The 5gδ level of FBe¹²⁺ at R = 1.5 bohr

An electron in ℝ³ has H = −½Δ − 9/r_A − 4/r_B in atomic units, with A and B fixed 1.5 apart. In ξ = (r_A+r_B)/1.5 and η = (r_B−r_A)/1.5, 5gδ has axial angular momentum m = 2, no node in ξ and 2 nodes in η. We enclose the 5gδ eigenvalue E.

Bounds are rounded outwards (lower ones down, upper ones up). Gaps and percentages come from the printed numbers, unless stated otherwise.

At R = 0 the level is the 5g state of charge 13, at −169/50. 3dδ, 4fδ and 5gδ never cross, so at large R they end at −9/2 (n = 3 on A), −81/32 (n = 4 on A) and −81/50 (n = 5 on A), 5gδ with parabolic numbers n₁ = 0, n₂ = 2. The united-atom series −169/50 − (2704/48125)R² estimates −3.506, without proof.

With E = −(8/9)p², 2r_Ar_B(H−E) splits into
X = −∂(ξ²−1)∂ + 4/(ξ²−1) + p²(ξ²−1) − 19.5ξ on ξ > 1 and Y = −∂(1−η²)∂ + 4/(1−η²) + p²(1−η²) − 7.5η on |η| < 1.
Let α be X's lowest eigenvalue, and β Y's third. Both grow with p, and they cancel at the p of 5gδ. So any p and λ with α ≥ λ ≥ −β prove E ≥ −(8/9)p², and the reverse inequalities prove the reverse.

For a lower bound take p = 1.98 and λ = −22.4, and put ν = 19.5/2p = 325/66 and x = 3.96(ξ−1). Expand in Laguerre functions, f = x e^(−x/2) Σ cₖLₖ⁽²⁾(x), whose squared norms go as the binomials C(k+2,2). X is the diagonal 7.92(k+3/2) − ν(ν−1) − 19.5, plus D†D with D = x d/dx + x/2 − 259/66, minus 7.92/(x+7.92). D†D is a sum of squares that link neighbouring k. The last term is −1 plus more squares, since f²x/(x+7.92) is the minimum of (f−d)² + xd²/7.92 over a second series d with coefficients dₖ. Dropping the squares that reach k ≥ 3 can only lower X + 22.4. It leaves a diagonal tail ≥ 18.2 and this form, exact in the proof and rounded here:
−5.544c₀² + 7.128c₁² + 61.78c₂² + (2.924c₀ + 3c₁)² + 3(1.924c₁ + 4c₂)² + (c₀ − d₀)² + 3(c₁ − d₁)² + 6(c₂ − d₂)² + 0.3788(d₀ − d₁)² + 1.515(d₁ − d₂)².
Gaussian elimination, here and below on the exact form, gives the pivots 1.38 (d₀), 3.28 (c₀), 4.77 (d₁), 5.71 (c₁), 6.94 (d₂), 21.0 (c₂). Each negative one counts an eigenvalue under λ, and with no negative pivot, α ≥ −22.4.

On series Σ (2l+1)uₗPₗ⁽²⁾(η) of associated Legendre functions, Y − 22.4 has the form Σ C(l+2,4)[(2l+1)(l²+l−29.9)uₗ² + 7.5(l+3)(uₗ−uₗ₊₁)² + 3.9204(l+3)(l+4)(uₗ−uₗ₊₂)²/(2l+3)]. Dropping the squares that reach l ≥ 8 leaves a tail ≥ 42.1 and this symmetric 6×6 band matrix:
l | diagonal | to l+1 | to l+2 | pivot
2 | −65.20 | −37.5 | −16.80 | −65.2
3 | −272.5 | −225 | −91.48 | −251
4 | −7.822 | −787.5 | −299.4 | 181
5 | 3777 | −2100 | −760.0 | 1038
6 | 18135 | −4725 | – | 7332
7 | 54814 | – | – | 47342
With 2 negative pivots, β ≥ 22.4 and E ≥ −(8/9)(1.98)² ≥ −3.485.

For an upper bound keep every square, but set the coefficients with k ≥ 3 or l ≥ 8 to zero, which can only raise α and β. At p = 1.96, λ = −22.5 and ν = 975/196, X + 22.5 gives
−6.011c₀² + 5.487c₁² + 58.01c₂² + (2.974c₀ + 3c₁)² + 3(1.974c₁ + 4c₂)² + 6(0.9745c₂)² + (c₀ − d₀)² + 3(c₁ − d₁)² + 6(c₂ − d₂)² + 0.3827(d₀ − d₁)² + 1.531(d₁ − d₂)² + 3.827d₂²,
which is about −25 at (d₀, c₀, d₁, c₁, d₂, c₂) = (6, 10, −2, −4, 0, 1), so α < −22.5. Y − 22.5 gives Σ C(l+2,4)[(2l+1)(l²+l−30)uₗ² + 7.5(l+3)(uₗ−uₗ₊₁)² + 3.8416(l+3)(l+4)(uₗ−uₗ₊₂)²/(2l+3)]:
l | diagonal | to l+1 | to l+2 | pivot
2 | −66.04 | −37.5 | −16.46 | −66.0
3 | −277.9 | −225 | −89.64 | −257
4 | −27.68 | −787.5 | −293.4 | 158
5 | 3722 | −2100 | −744.7 | 537
6 | 19652 | −4725 | – | −2745
7 | 67192 | – | – | 98875
With 3 negative pivots, β < 22.5 and E < −3.414.

Keeping N Laguerre and L Legendre terms, and tuning p, gives these bounds on E. The spreads are the distances between the two bounds on α, and on β, at the true p.
N | L | α spread | β spread | lower | upper | gap/(−E) | time
0 | 0 | – | – | −6.92 | none | – | 6 ms
2 | 4 | 1 | 2 | −3.92 | −3.35 | 17% | 9 ms
3 | 6 | 0.02 | 0.02 | −3.4546 | −3.4487 | 0.17% | 7 ms
4 | 8 | 8×10⁻⁷ | 1×10⁻⁵ | −3.4501186 | −3.4501165 | 6.1×10⁻⁵% | 7 ms
4 | 10 | 8×10⁻⁷ | 3×10⁻⁹ | −3.45011669 | −3.45011656 | 3.8×10⁻⁶% | 8 ms
The first row, with no squares, solves 6p + 9.75/p − 95.0625/p² = 8. With long cuts but one whole group of squares omitted, the bound is −4.94 without 7.5(1−η) (43% too low), −4.18 without D†D (21% too low), −3.88 without p²(1−η²) (12% too low) and −3.509 without the differences of the dₖ (1.7% too low). The estimate −3.506 was 1.6% too low.

Uncertified, the eigenfunctions of X and Y for 5gδ have ⟨ξ⟩ = 2.444, ⟨ξ²⟩ = 6.461, ⟨η⟩ = −0.045 and ⟨η²⟩ = 0.393. So ⟨1/r_A⟩ = (4/3)(2.444 − 0.045)/(6.461 − 0.393) = 0.527, ⟨1/r_B⟩ = (4/3)(2.444 + 0.045)/(6.461 − 0.393) = 0.547. Their unrounded values give ⟨−½Δ⟩ = 3.48 and, by the virial theorem, dE/dR = −0.021.

Changing the number of η nodes from 2, cuts that reach a gap of 0.01% before rounding give:
level | ξ, η nodes | p | N | L | E
3dδ | 0, 0 | 2.8 | 3 | 6 | [−6.8648, −6.8643]
4fδ | 0, 1 | 2.4 | 3 | 7 | [−4.9273, −4.9272]
5gδ | 0, 2 | 2.0 | 4 | 7 | [−3.4502, −3.4501]
6hδ | 0, 3 | 1.6 | 5 | 8 | [−2.4030, −2.4029]
7iδ | 0, 4 | 1.4 | 6 | 8 | [−1.7513, −1.7511]